Delsarte–Yudin and Cohn–Woo three-point bounds for 20 particles on the sphere S² with the long-range repulsion −√r

N = 20 classical particles lie on the unit sphere in ℝ³, and r is the chord between two. The energy E sums −√r over all 190 pairs, and E₀ is its minimum.

Bounds are rounded outwards (lower ones down, upper ones up). The percentages that pairs and triples leave or close come from the printed bounds.

With t = x·y = 1 − r²/2, a pair has f(t) = −(2 − 2t)^(1/4). The zonal polynomials of S² are P₁ = t, P₂ = (3t² − 1)/2, P₃ = (5t³ − 3t)/2, P₄ = (35t⁴ − 30t² + 3)/8, P₅ = (63t⁵ − 70t³ + 15t)/8, P₆ = (231t⁶ − 315t⁴ + 105t² − 5)/16, … By the addition theorem, each structure factor S_k = 1 + (1/10) Σ_pairs P_k(t) is a sum of squares. For h = Σ c_k P_k,
E = 200 c₀ − 10 h(1) + Σ_pairs (f − h) + 10 Σ_(k≥1) c_k S_k,
so E₀ ≥ 200 c₀ − 10 h(1) if h ≤ f and c₁, c₂, … ≥ 0.

Where should h touch f? The uniform moments are ⟨t^j⟩ = 0, 1/3, 0, 1/5, 0, 1/7, 0, … If S₁ to S_m vanished, a particle's 19 partners would have Σ t^j = 20⟨t^j⟩ − 1 = −1, 17/3, −1, 3, −1, 13/7, −1, … up to j = m. Rule m, the Gauss or Radau quadrature for these sums, puts w partners at each root t of a polynomial. As f's derivatives are nonnegative, its Hermite interpolant there is an h ≤ f. Each has c_k ≥ 0, and proves E₀ ≥ 10 Σ w f. The last column is the rule's own 1 + Σ w P_(m+1)(t), which no real configuration can make negative. All entries are calculated from the unrounded t and w.
m | polynomial | t (w) | f(t) | lower bound | S_(m+1)
1 | 19t + 1 | −1/19 (19) | −1.205 | −228.87 | −8.4
2 | (t + 1)(27t − 7) | −1 (4.71), 7/27 (14.29) | −1.414, −1.103 | −224.26 | −8.6
3 | 24t² + 3t − 7 | −0.606 (9.33), 0.481 (9.67) | −1.339, −1.009 | −222.497 | −5.3
4 | (t + 1)(35t² − 8t − 7) | −1 (2.04), −0.347 (9.46), 0.576 (7.5) | −1.414, −1.281, −0.9597 | −222.011 | −4.8
5 | 55t³ + 15t² − 27t − 3 | −0.801 (4.92), −0.107 (8.09), 0.635 (5.99) | −1.378, −1.220, −0.9242 | −221.8154 | −2.4
6 | (t + 1)(7t³ − 3t) | −1 (1), −0.655 (5.44), 0 (7.11), 0.655 (5.44) | −1.414, −1.349, −1.189, −0.9116 | −221.7739 | 0
The rule for m = 7 is the same. Rule 6 has S₈ = 7.3, S₉ = 0, S₁₀ = −0.81, S₁₁ = 0, S₁₂ = 1.1. Imposing S_k ≥ 0 up to k = 22 gives −221.7713.

For an explicit h of degree 5, round the nodes to −0.8, −0.8, −0.1, −0.1, 0.6, 0.6 (doubled where h is tangent). Calculated unrounded and shown to 6 decimals, f's divided differences are
order 0: −1.377449, −1.377449, −1.217883, −1.217883, −0.945742, −0.945742
order 1: 0.191312, 0.227951, 0.276792, 0.388774, 0.591089
order 2: 0.052342, 0.069772, 0.159975, 0.289021
order 3: 0.0249, 0.064431, 0.184352
order 4: 0.028236, 0.085658
order 5: 0.041016
h = −1.377449 + 0.191312(t + 0.8) + 0.052342(t + 0.8)² + 0.0249(t + 0.8)²(t + 0.1) + 0.028236(t + 0.8)²(t + 0.1)² + 0.041016(t + 0.8)²(t + 0.1)²(t − 0.6)
= −1.189284 + 0.295764t + 0.104096t² + 0.071213t³ + 0.077455t⁴ + 0.041016t⁵
= −1.139094 + 0.35607 P₁ + 0.113657 P₂ + 0.046715 P₃ + 0.017704 P₄ + 0.005208 P₅.
Here f − h = (t + 0.8)²(t + 0.1)²(t − 0.6)² f⁽⁶⁾(ξ)/720 ≥ 0, h(1) = −0.59974 and E₀ ≥ −221.822.

Could real particles follow rule 6? Call its shells A, B, C, D. The polynomials ℓ_a = Σ ℓ_ak P_k that are 1 on shell a and 0 on the others are −0.3 P₁ − 0.7 P₃, 0.3889 − 0.1846 P₁ + 0.7778 P₂ + 1.3513 P₃, 0.2222 − 0.4 P₁ − 1.5556 P₂ − 0.9333 P₃, 0.3889 + 0.8846 P₁ + 0.7778 P₂ + 0.282 P₃. Sums of their products would be uniform averages, so a pair in shell c, at t, would carry 20 Σ ℓ_ak ℓ_bk P_k(t)/n_k − ℓ_a(1)δ_bc − ℓ_b(1)δ_ac triangles with the other sides a and b, where n_k = 1, 3, 5, 7 counts harmonics. The table uses the unrounded t and ℓ, and takes each triangle on one of its sides.
ab on c | Gram determinant | count
AA on A | −4 | 0
AB on A | −2.738 | 0
AC on A | −1 | 0
AD on A | −0.119 | 0
BB on A | −1.714 | 0
BC on A | −0.429 | 0
BD on A | 0 | 5.444
CC on A | 0 | 7.111
CD on A | −0.429 | 0
DD on A | −1.714 | 0
BB on B | −0.847 | 0.019
BC on B | 0.143 | 2.37
BD on B | 0.275 | 2.055
CC on B | 0.571 | 2.37
CD on B | 0.143 | 2.37
DD on B | −0.847 | 0.019
CC on C | 1 | 1.481
CD on C | 0.571 | 1.815
DD on C | 0.143 | 1.815
DD on D | 0.275 | 2.055
The count is positive, although a negative determinant forbids the triangle, for BB on B and DD on B.

For three distinct particles x, y, z let u = x·y, v = x·z, p = y·z − uv and q = (1 − u²)(1 − v²). The zonal polynomials of the azimuths about x become Q₀ = 1, Q₁ = p, Q₂ = 2p² − q, Q₃ = 4p³ − 3pq, Q₄ = 8p⁴ − 8p²q + q², Q₅ = 16p⁵ − 20p³q + 5pq², … Averaged over triples, M_k[i, j] = 18⟨u^i v^j Q_k⟩ + ⟨u^(i+j) (1 − u²)^k⟩ is positive semidefinite, by the same addition theorem, and the Gram determinant requires q ≥ p². A semidefinite program adds this up to total degree D, and interval arithmetic verifies its bound.
D | moments | nearest shells t (w) with w > 0.06, uncertified | lower bound | seconds
12 | 101 | …, −1 (0.7), −0.67 (5.2), −0.12 (2.8), 0.06 (4.6), 0.66 (5.4) | no gain | 3.6
14 | 146 | …, −0.15 (1.6), 0.01 (4.6), 0.18 (1.1), 0.6 (0.4), 0.66 (4.9) | −221.7675 | 3.2
16 | 203 | …, −0.13 (3.2), 0.09 (4), 0.51 (0.4), 0.66 (4.8), 0.73 (0.2) | −221.76298 | 11

The best of 1000 numerical descents has, numerically, the point group D3h, 4 kinds of site (6 + 6 + 6 + 2) and the Delaunay coordinations 5 (×12), 6 (×8), with t from −1 to 0.700. Its verified energy gives −221.76298 ≤ E₀ ≤ −221.75354. Random positions average −214.960, so the correlation energy (the amount that the upper bound saves) is 6.794. Pairs alone leave 0.26% of the correlation energy. Triples close 0% of that at D = 12, 21.4% at D = 14 and 46.8% at D = 16, leaving 0.14%.

At D = 16 the gain over pairs (uncertified) falls to 47% without M₁, 63% without M₂, 57% without M₃, 68% without M₄ and 64% without M₅. It stays above 95% without any one of q ≥ p² and M₀. These tests don't cover the other constraints. S₁ to S₁₀ are 0, 0, 0, 0.00019, 0.00016, 0.067, 0.76, 5.4, 0.70, 0.11 in the relaxed optimum (where 0 means under 10⁻⁴) and 0, 9.5×10⁻⁶, 0.00075, 0.0033, 0.00037, 0.17, 0.98, 4.8, 0.73, 0.083 in the trial. On the trial, the certificate's slack comes from penalized triangles (69%), M₁ (8%), M₂ (6%) and smaller terms (17%). No pair's slack can exceed the gap, so interval bounds on it show that a ground state has every r ≥ 0.34.